Energy bounds for the spin-1 Heisenberg–Ising chain with random bonds

An infinite chain has spins Sₙ of length 1 (ħ = 1). A bond of type A adds Sₙ·Sₙ₊₁ to H, and one of type B adds 0.5 SᶻₙSᶻₙ₊₁. Each bond is independently A with probability 3/4. Bound the ground-state energy per site, e.

Bounds are rounded outwards (lower ones down, upper ones up). Gaps and percentages come from the printed numbers.

Share each term equally among the windows of three spins that hold it. H is the sum of the windows' operators, so e is at least the mean of their lowest levels.

bonds | frequency | operator | lowest level
AA | 9/16 | 0.5 S₁·S₂ + 0.5 S₂·S₃ | −1.5
AB | 3/16 | 0.5 S₁·S₂ + 0.25 Sᶻ₂Sᶻ₃ | −1.0743
BA | 3/16 | 0.25 Sᶻ₁Sᶻ₂ + 0.5 S₂·S₃ | −1.0743
BB | 1/16 | 0.25 Sᶻ₁Sᶻ₂ + 0.25 Sᶻ₂Sᶻ₃ | −0.5

So e ≥ −1.2779.

On four spins equal shares give −1.2913. Shares may depend on the word, if they still add up along the chain. These optimized and rounded ones do better:

bonds | frequency | operator | lowest level
AAA | 27/64 | 0.3 S₁·S₂ + 0.4 S₂·S₃ + 0.3 S₃·S₄ | −1.5170
AAB | 9/64 | 0.3 S₁·S₂ + 0.6 S₂·S₃ + 0.2 Sᶻ₃Sᶻ₄ | −1.5233
ABA | 9/64 | 0.1 S₁·S₂ + 0.1 Sᶻ₂Sᶻ₃ + 0.1 S₃·S₄ | −0.4216
ABB | 3/64 | 0.1 S₁·S₂ + 0.3 Sᶻ₂Sᶻ₃ | −0.4245
BAA | 9/64 | 0.2 Sᶻ₁Sᶻ₂ + 0.6 S₂·S₃ + 0.3 S₃·S₄ | −1.5233
BAB | 3/64 | 0.2 Sᶻ₁Sᶻ₂ + 0.8 S₂·S₃ + 0.2 Sᶻ₃Sᶻ₄ | −1.7188
BBA | 3/64 | 0.3 Sᶻ₂Sᶻ₃ + 0.1 S₃·S₄ | −0.4245
BBB | 1/64 | 0.5 Sᶻ₂Sᶻ₃ | −0.5

So e ≥ −1.2559.

From above, cut the chain into blocks in symmetrized ground states, so that cut bonds average to zero. For example, open blocks have ground energies −2.000 for A, −0.500 for B, −4.646 for AAA, −3.398 for AAB, −4.055 for ABA, −2.649 for ABB, −2.481 for BAB and −1.500 for BBB. Cuts chosen from left to right, each after seeing the bonds of the longest allowed block and the next bond, give e ≤ −0.871 for blocks of up to 2 spins, −1.029 for 4, −1.089 for 6 and −1.119 for 8.

In the optimized lower bounds below, each window may pass to the next any operator on their common spins, which can beat the shares printed above. A gap is the distance to −1.119, as a fraction of |e| ≈ 1.119.

spins | words | equal shares | gap | optimized | gap | time
3 | 4 | −1.2779 | 14% | −1.271 | 14% | 0.3 s
4 | 8 | −1.2913 | 15% | −1.240 | 11% | 1 s

Hence −1.240 ≤ e ≤ −1.119. The lower bound comes from the optimized windows of four spins in this table, by a separate certificate that is not printed. As an uncertified estimate, a matrix-product state on a typical sample of 1500 bonds has −1.179 per site, which suggests that roughly 50% of this gap is the upper bound's.